The Hartree–Fock weight in H₂BBr, from energy moments

H₂BBr is planar (yz), with B–Br in that order along the twofold axis z. It has B–H = 1.20 Å, B–Br = 1.90 Å and ∠HBBr = 118°. Ĥ is the Coulomb Hamiltonian of 10 electrons (32 more are frozen) in 9 orbitals: 10a₁² 4b₂² 11a₁² 4b₁² 5b₂² of Hartree–Fock (RHF) in cc-pVDZ, and the 4 virtual combinations closest to the STO-3G space. Its rounded integrals define a finite-basis problem, not the continuum one. Energies are in mEh, with totals counted from E(RHF) = −2598.251 Eh. The Fock levels are 10a₁ −697 (43% on B), 4b₂ −549 (45% on B), 11a₁ −504 (59% on Br), 4b₁ −439 (92% on Br), 5b₂ −407 (85% on Br), 5b₁ 174 (93% on B), 12a₁ 380 (63% on B), 13a₁ 601 (53% on B) and 6b₂ 678 (52% on B). Percentages are uncertified weights of orbitals on sets of like atoms and, below, of vectors in excitations i → a of the RHF determinant (only the largest are listed).

ψ is the lowest of 1408 ¹A₁ states (in C₂v), with energy E₀. Bound w = |⟨Φ|ψ⟩|², for the RHF determinant Φ, from its Lanczos coefficients a_k (diagonal) and b_k, which encode its energy moments, and a sharp floor under the second level. Bounds are rounded outwards. Widths are taken from the printed bounds; other table entries, intermediate steps and diagnostics use unrounded values.

As exceptions, (V/D)², the share of the variance and the share of the slack come from the printed numbers.

The second ¹A₁ level (87% 4b₁ → 5b₁), rounded down, is β = 271. A verified Cholesky factorization of Ĥ − β plus a rank-one term proves that only ψ lies below it (this step needs the whole matrix, and is not timed below). So w is Φ's whole weight below 271. These are the heaviest excitations in ψ, each with the norm V and mean energy D of its part of ĤΦ, and the first-order weight (V/D)² (all uncertified):
excitation | coupling V | energy D | (V/D)² | weight in ψ
11a₁ 4b₁ → 5b₁ 12a₁ | 76 | 1117 | 0.0046 | 0.0048
11a₁² → 12a₁² | 77 | 1203 | 0.0041 | 0.0032
10a₁ 4b₂ → 13a₁ 6b₂ | 90 | 2003 | 0.0020 | 0.0029
4b₂² → 6b₂² | 84 | 1781 | 0.0022 | 0.0022
10a₁² → 5b₁² | 56 | 1137 | 0.0024 | 0.0021

Their V² make up 41% of the variance, b₁² = 272.04². With a₁ = 0, Cantelli's inequality gives w ≥ 271²/(271² + 272.04²) ≈ 0.498. Next, a₂ = 1615.08, so the Ritz values are 807.54 ∓ √(807.54² + 272.04²) = −44.59 and 1659.67. As E₀ is below the first, averaging (Ĥ − 1659.67)² in Φ gives w ≤ (272.04² + 1659.67²)/1704.26² ≈ 0.974 (Gauss). For the other side, the pivots of the Lanczos matrix minus β start from d₁ = −271, with d₂ = 1615.08 − 271 + 272.04²/271 = 1617.2. Closing the chain with a* = β + b₂²/d₂ = 271 + 521.98²/1617.2 = 439.5 makes β an eigenvalue, with the levels −64.9, 271 and 1848.5 (Gauss–Radau) and the lowest eigenvector (1, −0.2387, 0.2470). No spectrum with these moments has less weight below β (Chebyshev–Markov–Stieltjes), so w ≥ 1/(1 + 0.2387² + 0.2470²) ≈ 0.894.

Repeating this for 10 steps (8 ms to find a_k and b_k), the lowest levels also enclose E₀ (Lehmann, Ritz). The last column uses the uncertified w = 0.96462:
k | a_k | b_k | d_k | a* | E₀ ≥ | E₀ ≤ | w ≥ | w ≤ | width/(1 − w)
1 | 0 | 272 | −271 | −2 | −273.1 | 0 | 0.498 | 1 | 14
2 | 1615 | 522 | 1617 | 439 | −65.0 | −44.5 | 0.894 | 0.974 | 2.3
3 | 2662 | 1250 | 2223 | 974 | −51.5 | −47.3 | 0.949 | 0.970 | 0.59
4 | 3035 | 1765 | 2061 | 1782 | −49.6 | −48.0 | 0.9592 | 0.9679 | 0.25
5 | 4199 | 2067 | 2417 | 2040 | −49.00 | −48.36 | 0.9626 | 0.9668 | 0.12
6 | 4601 | 2659 | 2561 | 3031 | −48.82 | −48.49 | 0.9638 | 0.9663 | 0.071
7 | 5154 | 2635 | 2123 | 3542 | −48.76 | −48.58 | 0.9642 | 0.9657 | 0.042
8 | 6094 | 2687 | 2552 | 3100 | −48.728 | −48.643 | 0.96444 | 0.96526 | 0.023
9 | 5201 | 2501 | 2101 | 3248 | −48.717 | −48.675 | 0.96454 | 0.96499 | 0.013
10 | 5130 | 2480 | 1883 | 3538 | −48.712 | −48.692 | 0.96458 | 0.96482 | 0.0068

At k = 3, 74% of the slack is in the lower bound, whose spectrum puts 0.024 at 271. The true second level has 0.0033, and the heaviest excited levels have 0.0033 at 272 (87% 4b₁ → 5b₁), 0.0036 at 1412 (7.2% 10a₁ 4b₂ → 12a₁ 6b₂) and 0.0015 at 1769 (9.7% 4b₂² 11a₁ → 12a₁² 13a₁), uncertified. Lowering β to 111 or 15 would leave w ≥ 0.905 or 0.690. Knowing E₀ = −48.71 would give Eckart's w ≥ 271/319.71 ≈ 0.847, and Gordon's w ≤ 1/(1 + (48.71/272.04)²) ≈ 0.969, and then [0.9567, 0.9667] at k = 2, [0.9629, 0.9657] at k = 3 and [0.9640, 0.9652] at k = 4.

Varying B–Br, with new orbitals each time:
B–Br | b₁ | a₂ | b₂ | β | w ≥ (Cantelli) | w at k = 2 | w later | heaviest excitation
1.70 Å | 277 | 1693 | 554 | 321 | 0.573 | [0.909, 0.976] | [0.9661, 0.9691] at k = 5 | 0.38% 11a₁ 4b₁ → 5b₁ 12a₁
1.90 Å | 272 | 1615 | 522 | 271 | 0.498 | [0.894, 0.974] | [0.9626, 0.9668] at k = 5 | 0.48% 11a₁ 4b₁ → 5b₁ 12a₁
2.20 Å | 268 | 1520 | 511 | 210 | 0.381 | [0.855, 0.972] | [0.9556, 0.9601] at k = 6 | 0.86% 11a₁² → 12a₁²
2.60 Å | 263 | 1444 | 528 | 148 | 0.240 | [0.772, 0.970] | [0.9393, 0.9441] at k = 8 | 2.1% 11a₁² → 12a₁²
3.00 Å | 260 | 1412 | 542 | 104 | 0.137 | [0.670, 0.970] | [0.9117, 0.9150] at k = 11 | 3.8% 11a₁² → 12a₁²